40 bosons in a double well with repulsion: bounds from sums of squares

40 bosons share two modes, with hopping 75 and on-site interaction U = 1. S_z is half the population difference, and a constant is dropped. On the 41 states of S = 20, with [S_x, S_y] = iS_z,
H = S_z² − 150 S_x.
Bound the lowest eigenvalue E.

Bounds are rounded outwards (lower ones down, upper ones up). Gaps and percentages come from the printed numbers, unless stated otherwise.

A coherent state along the unit vector n has ⟨S_x²⟩ = 390 n_x² + 10, so ⟨H⟩ = 390 n_z² − 3000 n_x + 10. At n = (1, 0, 0), E ≤ −2990.000. At the unrounded minimum the curvatures of ⟨H⟩/S are 150.0 and 189.0, so harmonic fluctuations would lower its −2990.0000 by (√189.0 − √150.0)²/4, to −2990.5627 (uncertified). With m the projection on the unrounded best n, the states m = 19 and 18 lie 170 and 338 above m = 20, and |⟨20|H|18⟩| ≈ 14.0. Mixing m ≥ 18 gives E ≤ −2990.5759 and m ≥ 16 gives E ≤ −2990.5786.

Berezin–Lieb. H is an integral over coherent-state projectors, which resolve the identity, of a function found by S_x → 21 n_x and S_x² → 21·21.5 n_x² − 10.5. So E is at least that function's minimum on the sphere. The function is 451.5 n_z² − 3150 n_x − 10.5. Adding 1575.735 (n² − 1) and completing squares, E ≥ −10.5 − 1575.735 − 1575²/1575.735 ≥ −3160.501.

Real squares. Adding 3.66 times the Casimir S_x² + S_y² + S_z² = 420 gives H + 1537.2 = 3.66 S_x² + 3.66 S_y² + 4.66 S_z² − 150 S_x. Completing each square, E ≥ −1537.2 − 75²/3.66 ≥ −3074.086. Equality would need the sharp values S_x ≈ 20.5, S_y = 0 and S_z = 0, against ΔS_y ΔS_z ≥ |⟨S_x⟩|/2 ≈ 10.25.

Complex squares are positive too, and bring in the commutators:
A = 3.6477 S_x − 72.9413, A†A = 13.30571529 S_x² − 532.13596002 S_x + 5320.43324569,
B = 4.6477 S_z − 4.1174 iS_y, B†B = 16.95298276 S_y² + 21.60111529 S_z² − 19.13643998 S_x.
With 3.6477 times the Casimir,
H + 1532.034 = 3.6477 S_x² + 3.6477 S_y² + 4.6477 S_z² − 150 S_x = A†A/3.6477 + B†B/4.6477 + r S_y² − 72.9413²/3.6477,
where r = 3.6477 − 4.1174²/4.6477 ≈ 9.3×10⁻⁵ > 0. So E ≥ −1532.034 − 72.9413²/3.6477 ≥ −2990.607.

Diagonalization gives E ≤ −2990.578625, which is about 0.579 below the best coherent state's −2990.0000. Gaps are shares of that 0.579. The ground state's unrounded moments give ⟨A†A/3.6477⟩ ≈ 0.025, ⟨B†B/4.6477⟩ ≈ 0.0012 and ⟨r S_y²⟩ ≈ 0.0010. The harmonic estimate is too high by 2.8%. The best sums of squares of polynomials of degree d in the spin give these bounds, beside the (uncertified) moments of their dual solutions. Each row has its own certificate, which isn't printed, so d = 1 can beat the rounded squares above.
d | operators | E ≥ | gap | ⟨S_x²⟩ | ⟨S_y²⟩ | ⟨S_z²⟩ | ⟨S_x⟩ | time
1 | 4 | −2990.604994 | 4.6% | 399.86 | 11.29 | 8.86 | 20.00 | 20 ms
2 | 9 | −2990.578627 | 0.00035% | 399.87 | 11.23 | 8.90 | 20.00 | 40 ms
exact | – | −2990.578627 | – | 399.87 | 11.23 | 8.90 | 20.00 | –

For other spins, with the linear terms multiplied by S/20, the energy, that scale and each method's gap are below. The row S = 20 uses the figures above, and the others unrounded ones.
S | E ≤ | scale | Berezin–Lieb | real squares | d = 1 | d = 2
5 | −185.135 | 0.136 | 31577% | 14925% | 20% | ≤0.01%
10 | −745.283 | 0.283 | 30066% | 14580% | 9.3% | ≤0.01%
20 | −2990.578 | 0.579 | 29348% | 14423% | 4.6% | 0.00035%
40 | −11981.168 | 1.17 | 29030% | 14365% | 2.3% | ≤0.01%
80 | −47962.349 | 2.35 | 28863% | 14332% | 1.1% | ≤0.01%